Cutting planes from counting electrons and coupling spins: 6 electrons in 6 orbitals of CrOCl⁻ with its Cr–Cl bond stretched to 3.40 Å

CrOCl⁻, bent to 120°, with its Cr–Cl bond stretched from 2.22 to 3.40 Å. We keep 6 electrons in 6 localized ROHF/def2-SVP orbitals of the quintet, and freeze the other 44. Filled in the mean field: 1 = p(O). Half filled: 2 = d(Cr), 3 = d′(Cr), 4 = d′′(Cr), 5 = d′′′(Cr). Empty: 6 = sd(Cr).

H = Σ h_pq E_pq + ½ Σ (pq|rs)(E_pq E_rs − δ_qr E_ps), where E_pq = a_p†a_q + b_p†b_q, and a and b annihilate up and down electrons. Our bounds are for this finite model, defined by these rounded integrals, with h_pq = h_qp, (pq|rs) = (qp|rs) = (rs|pq) and all others zero. Repulsion integrals under 4 were replaced by their mean field. All energies are in millihartree.
h11 = −2157, h22 = −2872, h33 = −2980, h44 = −2788, h55 = −2920, h66 = −2239, h13 = −89, h15 = −267, h24 = −153, h26 = −184, h35 = 31, h46 = 273
(11|11) = 650, (11|22) = 320, (11|33) = 324, (11|44) = 317, (11|55) = 345, (11|66) = 321, (22|22) = 713, (22|33) = 703, (22|44) = 630, (22|55) = 666, (22|66) = 491, (33|33) = 777, (33|44) = 666, (33|55) = 704, (33|66) = 500, (44|44) = 657, (44|55) = 667, (44|66) = 468, (55|55) = 750, (55|66) = 494, (66|66) = 402
(13|13) = 6, (14|14) = 4, (15|15) = 34, (16|16) = 7, (23|23) = 21, (24|24) = 31, (25|25) = 31, (26|26) = 19, (34|34) = 26, (35|35) = 29, (36|36) = 17, (45|45) = 18, (46|46) = 33, (56|56) = 18
(11|13) = −18, (11|15) = −61, (11|24) = 4, (11|26) = 23, (11|35) = 6, (11|46) = −24, (22|13) = 27, (22|15) = 77, (22|24) = 44, (22|26) = 49, (22|35) = −7, (22|46) = −77, (33|13) = 31, (33|15) = 84, (33|24) = 58, (33|26) = 50, (33|35) = −9, (33|46) = −76, (44|13) = 23, (44|15) = 77, (44|24) = 45, (44|26) = 40, (44|35) = −16, (44|46) = −75, (55|13) = 25, (55|15) = 89, (55|24) = 43, (55|26) = 50, (55|35) = −9, (55|46) = −78, (66|13) = 13, (66|15) = 39, (66|24) = 19, (66|26) = 31, (66|35) = −5, (66|46) = −52
(12|25) = 6, (13|15) = 10, (13|24) = 4, (13|35) = 5, (15|24) = 8, (15|26) = 6, (15|46) = −10, (23|34) = −6, (23|56) = 5, (25|34) = 5, (25|36) = −10, (25|45) = 4, (25|56) = 5, (26|35) = 4, (26|46) = −7, (34|36) = −4, (34|45) = 6, (34|56) = −5, (35|46) = 9, (45|56) = −4

How far can a lower bound on the energy E of the lowest quintet be raised by linear inequalities that can be derived by hand, with no new matrix conditions? The variational 2-RDM (two-electron reduced density matrix) lower bound, or bootstrap, is a semidefinite program. Its unknowns are the one- and two-body moments (expectation values), and it minimizes ⟨H⟩ under conditions that the true state meets. The moments that it finds, the minimizer, need not be those of any state. They can be taken real, and averaged over spin rotations and the changes of orbitals' signs that leave H unchanged. For an open shell, averaging over rotations makes the program smaller but the bound weaker. We start with the sum rules ⟨N⟩ = 6, ⟨E_pq N⟩ = 6⟨E_pq⟩ and ⟨S²⟩ = 6, and with ⟨O†O⟩ ≥ 0 for every O that removes two electrons (the P condition), adds two (Q) or moves one (G). At each step we try several further conditions, and keep the cheapest that gains at least half as much as the best.

For orbital 1, say, α1 = a1†a1, β1 = b1†b1, α1′ = 1 − α1, n1 = E11, m1 = 2 − n1, q1 = n1 − 1, S1 is its spin, and z1, s1 and d1 project on zero, single and double occupation. A configuration lists the number of electrons in each orbital. The upper bound comes from a trial state, here the lowest quintet eigenvector, at −8776.549. Its main configurations, with their weights rounded down, are 211110 99.7%, 111021 0.08%, 201111 0.07%. Numbers are computed in floating point unless they are called proved. Proved bounds are rounded outwards. Unproved energies and gains can be off by 1 in their last digit, as we round them so that they add up. Working uses the printed numbers, an expectation value given without working uses the unrounded moments, and a 0 may be a small number rounded.

Step 1. P, Q and G give −8777.433, which leaves a gap of 0.884. We show a few of the moments, rounded, in units of 10⁻⁴. We mostly pick ones that differ a lot from the trial state's, or that a test below depends on.
moment | meaning | trial state | minimizer
d6 | sd(Cr) doubly occupied | 1 | 66
m1 | holes in p(O) | 12 | 109
n6 | electrons in sd(Cr) | 21 | 241
q5 | excess electrons in d′′′(Cr) | 11 | −80
m1q5 | holes in p(O) times excess electrons in d′′′(Cr) | 11 | 50
S3·S6 | spin correlation of d′(Cr) and sd(Cr) | 5 | 48
E51 | an electron from p(O) to d′′′(Cr) | 55 | 222
Against the trial state, the minimizer changes the terms of H that move no electrons by +3.21. Among the others, it saves most on moving an electron from p(O) to d′′′(Cr) (−1.26), then two electrons from p(O) and d′′(Cr) to d′′′(Cr) and sd(Cr) (−1.26), then two electrons from p(O) and d(Cr) to d′′′(Cr) and sd(Cr) (−0.44).

To find the numbered tests, we scan thousands of simple inequalities at the minimizer, and pick a few that it breaks, favouring short ones with a large estimated gain.

(1) X = α5 + β5 − α1′ takes integer values, so X(X − 1) ≥ 0.
⟨½X(X − 1)⟩ = ⟨α1′ − α1′α5 − α1′β5 + α5β5⟩ = 54 − 54 − 25 + 3 = −22, which is impossible. The trial state gives 5.4. Mixing in 22/27.4 ≈ 80% of the trial state would repair it, so alone it can close at most that much of the gap.

(2) The spin of d′(Cr) can couple to sd(Cr) only while that holds one electron, and S3·S6 is −¾ in a singlet and ¼ in a triplet. So S3·S6 ≤ ¼ s6.
⟨¼ s6 − S3·S6⟩ = ¼(109) − 48 = −20.75, which is impossible. The trial state gives 0.

(3) An orbital that is empty or doubly occupied acts as a spin ½ (Anderson's pseudospin), which adding a pair flips. W = ¼[(n5 − 1)(n6 − 1) − (E56² + E65²)] is a product of the pseudospins of d′′′(Cr) and sd(Cr). It is ¼ or −¾ if neither is singly occupied, and otherwise 0. So W ≤ ¼(1 − s5).
⟨¼(1 − s5) − W⟩ = ⟨¼ + ¼ q5 − ¼ s5 − ¼ q5n6 + ½ E65²⟩ = 2500 + ¼(−80) − ¼(9914) − ¼(26) + ½(−16) = −13, which is impossible. The trial state gives 2.7. So alone it can close at most 13/15.7 ≈ 83% of the gap.

A condition's cost is its number of Lagrange multipliers: one for an equation or inequality, and r(r + 1)/2 for each spin block with r rows, which makes 2034 for P, Q and G. Its gain is the rise in the bound when we add it and solve again.
condition | cost | gain
(1) alone | 1 | 0.108
(2) alone | 1 | 0.031
(3) alone | 1 | 0.013
(1), (2) and (3) | 3 | 0.139
(1) for every choice of orbitals | 30 | 0.113
(2) for every choice of orbitals | 30 | 0.045
(3) for every choice of orbitals | 30 | 0.015
We keep (1) alone, and the gap falls to 0.776.

Step 2.
moment | meaning | trial state | minimizer
d6 | sd(Cr) doubly occupied | 1 | 58
n6 | electrons in sd(Cr) | 21 | 219
q4q5 | excess electrons in d′′(Cr) times excess electrons in d′′′(Cr) | −9 | −48
S2·S6 | spin correlation of d(Cr) and sd(Cr) | 3 | 44
E51 | an electron from p(O) to d′′′(Cr) | 55 | 218

(4) The spin of d(Cr) can couple to sd(Cr) only while that holds one electron. So S2·S6 ≤ ¼ s6.
⟨¼ s6 − S2·S6⟩ = ¼(103) − 44 = −18.25, which is impossible. The trial state gives 2.3.

(5) While sd(Cr) holds one electron, the other orbitals have spin 3/2 or 5/2, to make 2 in all. Then S6·S = ½(S² + S6² − (S − S6)²) is 3/2 or −1. So S6·S ≤ (3/2) s6.
⟨S6·S⟩ = ⟨¾ s6 + S1·S6 + S2·S6 + S3·S6 + S4·S6 + S5·S6⟩ = ¾(103) + 1 + 44 + 45 + 35 + 15 ≈ 217
⟨(3/2) s6 − S6·S⟩ = (3/2)(103) − 217 = −62.5, which is impossible. The trial state gives 0.

(6) X = −q4 − q5, or 2 less the electrons in d′′(Cr) and d′′′(Cr), takes integer values, so X² ≥ X.
⟨X⟩ = ⟨−q4 − q5⟩ = −(−32) − (−60) = 92
⟨X²⟩ = ⟨2 − s4 − s5 + 2 q4q5⟩ = 20000 − 9945 − 9913 + 2(−48) = 46
⟨½X(X − 1)⟩ = ½(46) − ½(92) = −23, which is impossible. The trial state gives 2.1.

A triangle inequality says that the probabilities of an occupation pattern on three spin orbitals and of its opposite have a nonnegative sum.
condition | cost | gain
(4) alone | 1 | 0.024
(5) alone | 1 | 0.044
(6) alone | 1 | 0.017
(2) alone | 1 | 0.026
(5) for every choice of orbitals | 6 | 0.068
(6) for every choice of orbitals | 15 | 0.017
(4) for every choice of orbitals | 30 | 0.027
(2) for every choice of orbitals | 30 | 0.027
all triangle inequalities | 440 | 0.005
We keep (5) alone, and the gap falls to 0.732.

Step 3.
moment | meaning | trial state | minimizer
n6 | electrons in sd(Cr) | 21 | 213
s5 | d′′′(Cr) singly occupied | 9989 | 9914
m1n6 | holes in p(O) times electrons in sd(Cr) | 13 | 140
S2·S6 | spin correlation of d(Cr) and sd(Cr) | 3 | 42
E51E64 | electrons from p(O) to d′′′(Cr) and from d′′(Cr) to sd(Cr) | 292 | 810

(7) X = n6 − m1, the electrons in p(O) and sd(Cr) less 2, takes integer values, so X² ≥ X.
⟨X⟩ = ⟨n6 − m1⟩ = 213 − 77 = 136
⟨X²⟩ = ⟨m1 + n6 + 2 z1 + 2 d6 − 2 m1n6⟩ = 77 + 213 + 2(9) + 2(18) − 2(140) = 64
⟨½X(X − 1)⟩ = ½(64) − ½(136) = −36, which is impossible. The trial state gives 0.4.

(8) While d(Cr) holds one electron, the other orbitals have spin 3/2 or 5/2, to make 2 in all. Then S2·S = ½(S² + S2² − (S − S2)²) is 3/2 or −1. So S2·S ≤ (3/2) s2.
⟨S2·S⟩ = ⟨¾ s2 + S1·S2 + S2·S3 + S2·S4 + S2·S5 + S2·S6⟩ = ¾(9985) + 4 + 2492 + 2486 + 2479 + 42 ≈ 14992
⟨(3/2) s2 − S2·S⟩ = (3/2)(9985) − 14992 = −14.5, which is impossible. The trial state gives 0.

condition | cost | gain
(7) alone | 1 | 0.065
(8) alone | 1 | 0.011
(7) and (8) | 2 | 0.090
(8) for every choice of orbitals | 6 | 0.024
(7) for every choice of orbitals | 15 | 0.082
(4) for every choice of orbitals | 30 | 0.000
(2) for every choice of orbitals | 30 | 0.000
all triangle inequalities | 440 | 0.020
The last addition has cut the gain of (4) for every choice of orbitals from 0.027 to 0.000. We keep (7) alone, and the gap falls to 0.667.

Step 4.
moment | meaning | trial state | minimizer
n6 | electrons in sd(Cr) | 21 | 131
s5 | d′′′(Cr) singly occupied | 9989 | 9945
S1·S5 | spin correlation of p(O) and d′′′(Cr) | 0 | −41
S3·S6 | spin correlation of d′(Cr) and sd(Cr) | 5 | 28
E51E64 | electrons from p(O) to d′′′(Cr) and from d′′(Cr) to sd(Cr) | 292 | 784
Against the trial state, the minimizer changes the terms of H that move no electrons by +2.23. Among the others, it saves most on moving two electrons from p(O) and d′′(Cr) to d′′′(Cr) and sd(Cr) (−0.98), then an electron from p(O) to d′′′(Cr) (−0.97), then two electrons from p(O) and d(Cr) to d′′′(Cr) and sd(Cr) (−0.36).

(9) While d′(Cr) holds one electron, the other orbitals have spin 3/2 or 5/2, to make 2 in all. Then S3·S = ½(S² + S3² − (S − S3)²) is 3/2 or −1. So S3·S ≤ (3/2) s3.
⟨S3·S⟩ = ⟨¾ s3 + S1·S3 + S2·S3 + S3·S4 + S3·S5 + S3·S6⟩ = ¾(9997) + 12 + 2497 + 2497 + 2489 + 28 ≈ 15021
⟨(3/2) s3 − S3·S⟩ = (3/2)(9997) − 15021 = −25.5, which is impossible. The trial state gives 0.

(10) Let T = S1 + S5, the spin of p(O) and d′′′(Cr), and R = S − T. They must couple to spin 2, so T·S = ½(S² + T² − R²) is 0 if T² = 0, and otherwise has these ranges: T² = ¾, −1 to 3/2; T² = 2, −2 to 3. So 2 T² − T·S ≥ 0.
⟨T²⟩ = ⟨¾ s1 + ¾ s5 + 2 S1·S5⟩ = ¾(63) + ¾(9945) + 2(−41) = 7424
⟨T·R⟩ = ⟨S1·S2 + S1·S3 + S1·S4 + S1·S6 + S2·S5 + S3·S5 + S4·S5 + S5·S6⟩ = 8 + 12 + (−1) + 8 + 2488 + 2489 + 2482 + (−6) = 7480
With T·S = T² + T·R, ⟨2 T² − T·S⟩ = ⟨T² − T·R⟩ = 7424 − 7480 = −56, which is impossible. The trial state gives 0.1.

(11) The spin of d′(Cr) can couple to d′′′(Cr) only while that holds one electron. So S3·S5 ≤ ¼ s5.
⟨¼ s5 − S3·S5⟩ = ¼(9945) − 2489 = −2.75, which is impossible. The trial state gives 0.

condition | cost | gain
(9) alone | 1 | 0.044
(10) alone | 1 | 0.075
(11) alone | 1 | 0.005
(9), (10) and (11) | 3 | 0.085
(9) for every choice of orbitals | 6 | 0.085
(8) for every choice of orbitals | 6 | 0.085
(10) for every choice of orbitals | 15 | 0.075
(11) for every choice of orbitals | 30 | 0.025
all triangle inequalities | 440 | 0.009
The last addition has raised the gain of (8) for every choice of orbitals from 0.024 to 0.085. We keep (10) alone, and the gap falls to 0.592.

Step 5. The unit is now 10⁻⁵.
moment | meaning | trial state | minimizer
n6 | electrons in sd(Cr) | 212 | 1049
s4 | d′′(Cr) singly occupied | 99896 | 99839
q3n6 | excess electrons in d′(Cr) times electrons in sd(Cr) | 0 | −143
S3·S6 | spin correlation of d′(Cr) and sd(Cr) | 49 | 218
E51E64 | electrons from p(O) to d′′′(Cr) and from d′′(Cr) to sd(Cr) | 2915 | 7251

(12) X = α3 + β3 + α6 − 1 takes integer values, so X(X − 1) ≥ 0.
⟨½X(X − 1)⟩ = ⟨1 − α3 − β3 − α6 + α3β3 + α3α6 + β3α6⟩ = 100000 − 49981 − 49981 − 524 + 0 + 299 + 154 = −33, which is impossible. The trial state gives 0.1.

(13) Let T = S2 + S3, the spin of d(Cr) and d′(Cr), and R = S − T. They must couple to spin 2, so T·S = ½(S² + T² − R²) is 0 if T² = 0, and otherwise has these ranges: T² = ¾, −1 to 3/2; T² = 2, −2 to 3. So 3 + 6 T² − 5 T·S ≥ 0.
⟨T²⟩ = ⟨¾ s2 + ¾ s3 + 2 S2·S3⟩ = ¾(99903) + ¾(99962) + 2(24968) ≈ 199835
⟨T·R⟩ = ⟨S1·S2 + S2·S4 + S2·S5 + S2·S6 + S1·S3 + S3·S4 + S3·S5 + S3·S6⟩ = 23 + 24953 + 24919 + 171 + 9 + 24973 + 24927 + 218 = 100193
With T·S = T² + T·R, ⟨3 + 6 T² − 5 T·S⟩ = ⟨3 + T² − 5 T·R⟩ = 300000 + 199835 − 5(100193) = −1130, which is impossible. The trial state gives 0.5.

(14) The spin of d′(Cr) can couple to d′′(Cr) only while that holds one electron. So S3·S4 ≤ ¼ s4.
⟨¼ s4 − S3·S4⟩ = ¼(99839) − 24973 = −13.25, which is impossible. The trial state gives 0.2.

condition | cost | gain
(12) alone | 1 | 0.002
(13) alone | 1 | 0.029
(14) alone | 1 | 0.003
(9) for every choice of orbitals | 6 | 0.031
(8) for every choice of orbitals | 6 | 0.031
(13) for every choice of orbitals | 15 | 0.042
(12) for every choice of orbitals | 30 | 0.003
(14) for every choice of orbitals | 30 | 0.019
We keep (13) alone, and the gap falls to 0.563.

Erdahl's T1 condition is ⟨O†O + OO†⟩ ≥ 0 for any sum O of products of three annihilators. The three-body terms cancel. T2 is like T1, but for products of a creator followed by two annihilators. T2′ extends T2 by letting each of its two squares add its own single annihilators, on any of the same orbitals, to O.
These five additions cost 5, and close 36% of the gap. Leaving out each addition in turn would lose 0.133, 0.083, 0.145, 0.025 and 0.029. For comparison, P, Q and G would leave 0.210 with all of T1 at a cost of 2695, or 0.041 with all of T2′ at a cost of 30201. On top of all of T2′, our inequalities would add next to nothing.

For the member of the multiplet with Sz = S, which S₊ annihilates, instead of the average over rotations, P, Q and G alone would cost 5772 and leave an energy gap of 0.000.

For the conditions that we kept, the Lagrange multipliers write H as a constant plus terms with nonnegative expectation values (a sum-of-squares certificate, too long to print). Rounding them and the trial state, checking in exact arithmetic and rounding the result outwards proves −8777.112 ≤ E ≤ −8776.548.
Evaluating the certificate in the trial state shows where the remaining gap is, rounded so as to add up: 0.112 in P, 0.042 in Q, 0.353 in G, 0.053 in (1) and 0.003 in (7). The other conditions have under 0.001 each.